The best shape of cluster for the spinless t–V model on the checkerboard lattice at n = 1/3

Spinless fermions move on an infinite two-dimensional lattice with sites A and B in each cell. Each cell's bonds, with the far end's cell offset in brackets, are of two types:
  α (sides): A–B, A–B(1,0), B–A(0,1), A–B(1,−1), with t = 1, V = 1
  β (diagonals): A–A(1,0), B–B(0,1), with t = 0.5, V = 0.5
Each site has six bonds.

  H = Σ_bonds [−t T_ij + V n_i n_j],

with T_ij = c†_i c_j + h.c. and n_i = c†_i c_i. There are n = 1/3 fermions per site, or 2/3 per cell, and e is the ground-state energy per site.

Which of these clusters of six sites gives the highest lower bound on e? Sites are named by position, so B10 is site B of cell (1,0).
  (a) A00 B00 B01 B02 B03 B04
  (b) A02 A12 B20 B21 A22 A32
  (c) A02 B02 B10 B11 B12 B13
  (d) A00 B00 A01 B01 B02 B11
  (e) A01 B01 A02 B10 A11 B21
  (f) A00 B00 A01 B01 A11 B11
  (g) A01 A02 B10 A11 B11 B12
  (h) A01 A02 B10 A11 B11 A12
  (i) A01 B01 A02 B10 A11 B11

Bounds are rounded outwards (lower ones down, upper ones up). Gaps come from the printed numbers.

Averaging a ground state over the lattice's symmetries keeps its energy and gives equivalent terms equal means. All sites are equivalent. So if a cluster operator h has the same total coefficient, for each type of term, as one cell of H − μ Σ n_i, then 2e − (2/3)μ = ⟨h⟩, which is at least the lowest level λ of h over all sectors of particle number. Each bound has its own best μ, and a cluster's means refer to a mixture of the lowest states of h with the right density. A cell has four α bonds and two β bonds, so with the sites numbered as listed, equal weights are:
cluster | bonds | shape | weight of a bond (α, β) | of a site
(a) | α 12, β 23 34 45 56 | path | 4, 1/2 | 1/3
(b) | α 24 45, β 12 25 34 56 | triangle, three dangling sites | 2, 1/2 | 1/3
(c) | α 12 14 15, β 34 45 56 | triangle, three dangling sites | 4/3, 2/3 | 1/3
(d) | α 12 23 34 36, β 24 45 | triangle, three dangling sites | 1, 1 | 1/3
(e) | α 12 14 23 45 56, β 15 | triangle, three dangling sites | 4/5, 2 | 1/3
(f) | α 12 23 34 36 56, β 24 35 | two triangles, one dangling site | 4/5, 1 | 1/3
(g) | α 13 15 25 26 34 45, β 14 35 56 | five triangles | 2/3, 2/3 | 1/3
(h) | α 13 15 25 34 45 56, β 14 26 35 | five triangles | 2/3, 2/3 | 1/3
(i) | α 12 14 16 23 36 45 56, β 15 46 | four triangles, 4-ring | 4/7, 1 | 1/3

Upper bounds come from trial states. Uncorrelated sites, filled at random, have energy 5/18. A Hartree–Fock state with about equal densities on all sites gives e ≤ −0.6622. Separate strips holding 13/15 of the bonds, in matrix-product states of bond dimension 50, give e ≤ −0.6231. A gap is the distance from a lower bound to −0.6622, relative to the energy 5/18 + 0.6622 ≈ 0.9400 gained over the uncorrelated sites.

Each bound is at its best μ. N lists the particle numbers in one optimal mixture, with uncertified probabilities.
cluster | equal weights | optimized weights | gap | N | seconds
(a) | −2.1993 | −1.5792 | 98% | 1 (0.07), 2 (0.86), 3 (0.07) | 0.1
(b) | −1.4850 | −1.3078 | 69% | 1 (0.03), 2 (0.94), 3 (0.03) | 0.1
(c) | −1.2482 | −1.1867 | 56% | 2 | <0.1
(d) | −1.2363 | −1.1506 | 52% | 2 | 0.1
(e) | −1.3585 | −1.2311 | 61% | 2 | 0.1
(f) | −1.2845 | −1.0588 | 42% | 1 (0.175), 2 (0.655), 3 (0.166), others (0.004) | 0.1
(g) | −1.2322 | −0.9647 | 32% | 1 (0.114), 2 (0.807), 3 (0.045), 4 (0.034) | 0.1
(h) | −1.1628 | −0.8730 | 22% | 1 (0.20), 2 (0.66), 3 (0.07), 4 (0.07) | 0.1
(i) | −1.1049 | −0.8861 | 24% | 1 (0.09), 2 (0.82), 3 (0.09) | 0.1

Cluster (h) is best after optimization, while with equal weights (i) is best. Here a cluster with more bonds always gives the better optimized bound. Reweighting helps (a) most, by 0.6201.

The weights of (a), at μ = −3.83, round to
  h = −4 T_12 − 0.45 T_23 − 0.54 T_34 − 0.01 T_45 + 4 n_1 n_2 + 1.07 n_2 n_3 − 0.18 n_3 n_4 + 0.11 n_4 n_5 + 3.54 n_1 + 3.75 n_2 + 0.15 n_3 + 0.22 n_4.
With 0, 1, 2, … fermions the lowest levels are about 0.00, −0.608, −0.608, −0.604, −0.52, 0.42, 12.66. The proved minimum gives e ≥ [−0.6076 − 3.83 × 2/3]/2 ≥ −1.5805. A separate certificate, not shown, has less rounded coefficients, and its own minimum over all particle numbers gives −1.5792.

The weights of (i), at μ = 0.59, round to
  h = −1.95(T_12 + T_36)/2 − 0.89(T_14 + T_56)/2 − 0.53 T_16 − 0.6 T_23 − 0.03 T_45 − (T_15 + T_46)/2 + 1.15(n_1 n_2 + n_3 n_6)/2 + 1.64(n_1 n_4 + n_5 n_6)/2 + 1.66 n_1 n_6 − 0.55 n_2 n_3 + 0.1 n_4 n_5 + (n_1 n_5 + n_4 n_6)/2 − 1.29(n_1 + n_6)/2 + (n_2 + n_3)/2 − 0.89(n_4 + n_5)/2.
The levels are about 0.00, −2.164, −2.166, −2.167, −2.02, 0.02, 3.82. The proved minimum gives e ≥ [−2.1669 + 0.59 × 2/3]/2 ≥ −0.8868. A separate certificate with less rounded coefficients gives −0.8861.

For (h), at μ = 1.04, h is the sum over rows of the coefficient times the average of the operators.
operators | equal share | mean at equal shares (uncertified) | optimized coefficient, rounded
T_ij on α bonds, total −4:
  T_13, T_34 | 1/3 | 0.63 | −0.44
  T_15, T_45 | 1/3 | 0.31 | −1.71
  T_25, T_56 | 1/3 | 0.55 | −1.85
T_ij on β bonds, total −1:
  T_14 | 1/3 | 0.54 | −0.21
  T_26 | 1/3 | 0.77 | 0.14
  T_35 | 1/3 | 0.25 | −0.93
n_i n_j on α bonds, total 4:
  n_1 n_3, n_3 n_4 | 1/3 | 0.003 | 0.24
  n_1 n_5, n_4 n_5 | 1/3 | 0.06 | 2.38
  n_2 n_5, n_5 n_6 | 1/3 | 0.04 | 1.38
n_i n_j on β bonds, total 1:
  n_1 n_4 | 1/3 | 0.00 | 0.19
  n_2 n_6 | 1/3 | 0.00 | 0.02
  n_3 n_5 | 1/3 | 0.11 | 0.79
n_i, total −2.08:
  n_1, n_4 | 1/3 | 0.27 | −1.4
  n_2, n_6 | 1/3 | 0.39 | −0.07
  n_3 | 1/6 | 0.38 | −0.56
  n_5 | 1/6 | 0.31 | −0.05
The levels are about 0.00, −2.440, −2.440, −2.443, −2.443, −2.416, 2.92. The proved minimum gives e ≥ [−2.4432 + 1.04 × 2/3]/2 ≥ −0.8750. A separate certificate with less rounded coefficients gives −0.8730. Equal weights let ⟨T_26⟩ exceed ⟨T_35⟩ by 0.52, and the optimum brings both to about 0.41.

The gap 0.2108 of (h) splits among the terms of H by the difference of their uncertified means:
term | coefficient per site | mean in the bound | in the best trial state | part of the gap
T_ij on α bonds | −2 | 0.4083 | 0.3563 | 0.1040
T_ij on β bonds | −0.5 | 0.4071 | 0.3046 | 0.0513
n_i n_j on α bonds | 2 | 0.0567 | 0.0794 | 0.0454
n_i n_j on β bonds | 0.5 | 0.0677 | 0.0879 | 0.0101

Two shapes can share H, each adding its own λ. Pairing (h) with (a), (b), (c), (d), (e), (f), (g) or (i) gains nothing at this precision.

Result: −0.8730 ≤ e ≤ −0.6622, a gap of 22%. The lower bound comes from the separate certificate for cluster (h).

With V set to zero, the optimized bounds become (a) −1.5983, (b) −1.3830, (c) −1.2873, (d) −1.2579, (e) −1.3214, (f) −1.1832, (g) −1.1038, (h) −1.0301 and (i) −1.0354, so the lead is unchanged.